Is there a gap in a qutrit chain with the moves 11 ↔ 20 and 12 ↔ 21?

Each site of an infinite chain has the states |0⟩, |1⟩, |2⟩, and H = Σhᵢ, where hᵢ acts on 2 consecutive sites as 3P₁ + P₂ + P₃, with orthogonal projectors on
P₁: 2|11⟩ − |20⟩
P₂: |12⟩ − 3|21⟩
P₃: the span of |01⟩, |10⟩
Bound Δ, the infimum of the positive spectrum over all finite defects and domain walls between zero-energy states.

All bounds are rounded outwards (lower ones down, upper ones up). The percentage width comes from the printed bounds.

The moves conserve the count N(1) + 2N(2). Up to period 3, the repeating patterns on which no term acts are 0 and 2.

Upper bounds. H maps a finite defect in such patterns only to other shapes and positions of it, and any positive level among these is at least Δ (z is the Bloch phase per step, tried at ±1). A search of hundreds of defects for low levels gave these examples:
- …222 1 222… only hops, in steps of 1. On it 10H = 10 − 3z − 3z⁻¹. At z = 1 this is 2/5.
- …000 2 000… and …000 11 000… form a closed class, which stays in place. On it 5H = [[3,−6], [−6,22]]. Here the lowest level is (25 − √505)/10 ≤ 0.2528.
- …000 22 000… belongs to a closed class of 9 shapes, which stays in place. Here the lowest level is at most 0.2422.
- …222 0 222… reaches more than 1000 shapes. Keeping 3, 10, 40, 200, 1000 of them, always adding the narrowest neighbour (widths up to 3, 10, 40, 200, 1000), and minimizing ⟨H²⟩/⟨H⟩, which ignores zero modes, gives Δ ≤ 0.157, 0.1285, 0.1285, 0.1285, 0.1285, the last at z = 1.

On 3 sites, h₁+h₂ splits the strings on which it acts into connected classes:
001 (and 2 more with this spectrum): 1
010 (and 1 more with this spectrum): 2
011 020 (and 1 more with this spectrum): [[17,−6], [−6,3]]/5, characteristic polynomial 5x² − 20x + 3, eigenvalues (10 − √85)/5, (10 + √85)/5
012 021: [[11,−3], [−3,9]]/10, characteristic polynomial 10x² − 20x + 9, eigenvalues (10 − √10)/10, (10 + √10)/10
111 120 201 210: [[48,−12,−12,0], [−12,7,0,−3], [−12,0,16,0], [0,−3,0,19]]/10, characteristic polynomial 25x⁴ − 225x³ + 567x² − 478x + 84, eigenvalues 0.236, 1.33, 1.96, 5.47
112 121 202 211 220: [[25,−3,−12,0,0], [−3,10,0,−3,0], [−12,0,6,0,0], [0,−3,0,33,−12], [0,0,0,−12,6]]/10, characteristic polynomial x(2500x⁴ − 20000x³ + 48775x² − 34650x + 3771), eigenvalues 0, 0.132, 0.969, 3.11, 3.79
122 212 221: [[1,−3,0], [−3,10,−3], [0,−3,9]]/10, eigenvalues 0, 7/10, 13/10

Lower bounds. Let εₘ be the least nonzero level of m consecutive terms with open ends. Terms more than 1 apart commute, so their products are ≥ 0, and ‖h‖ ≤ 3. Squaring the block and adding its translates, as Knabe did, then gives Δ ≥ (mεₘ − 3)/(m − 1), which no length below makes positive. More flexibly, a semidefinite program makes Σᵢⱼhᵢhⱼ/(m − |i − j|) − γΣhᵢ/m + Y⊗1 − 1⊗Y ≥ 0 on the block, where Y acts on the excited states of m − 1 terms, within each class of strings that they connect. Over all translates Y cancels and only distant products are missing, so H² ≥ γH and Δ ≥ γ.
m | largest matrix | εₘ ≥ | in the class of | unknowns in Y | γ | seconds
2 | 5 | 0.1320 | 112 | 4 | fails (≈ −1.4) | 0.02
3 | 12 | 0.1288 | 1122 | 37 | 0.0594 | 0.2
4 | 30 | 0.1282 | 11222 | 240 | 0.117 | 0.4
5 | 76 | 0.1282 | 112222 | 1534 | 0.1262 | 3
6 | 196 | 0.1282 | 1122222 | – | not run | 0.5

What mattered at m = 5. Each version of that inequality is limited by a worst block state (uncertified), whose products at distance 0, 1, … add up to about the best γ, in units of its energy. With Y = 0 it has 34, 58, 7, 1, <1% of its energy on successive terms, whereas Y forces equal shares.
version | % of its energy in the leading parts of h | products by distance | γ
Y = 0 | P₁: 55, P₃: 27, P₂: 18 | 2.088, −2.337, 0.022, 0.001, ≈0 | none
no products beyond distance 1 | P₃: 71, P₁: 29 | 1.585, −1.993 | none
full | P₂: 82, P₁: 18 | 1.358, −1.233, 0.001, 0.0002, 0.0004 | 0.1262

So 0.1262 ≤ Δ ≤ 0.1285, a width of 1.8% of the upper bound.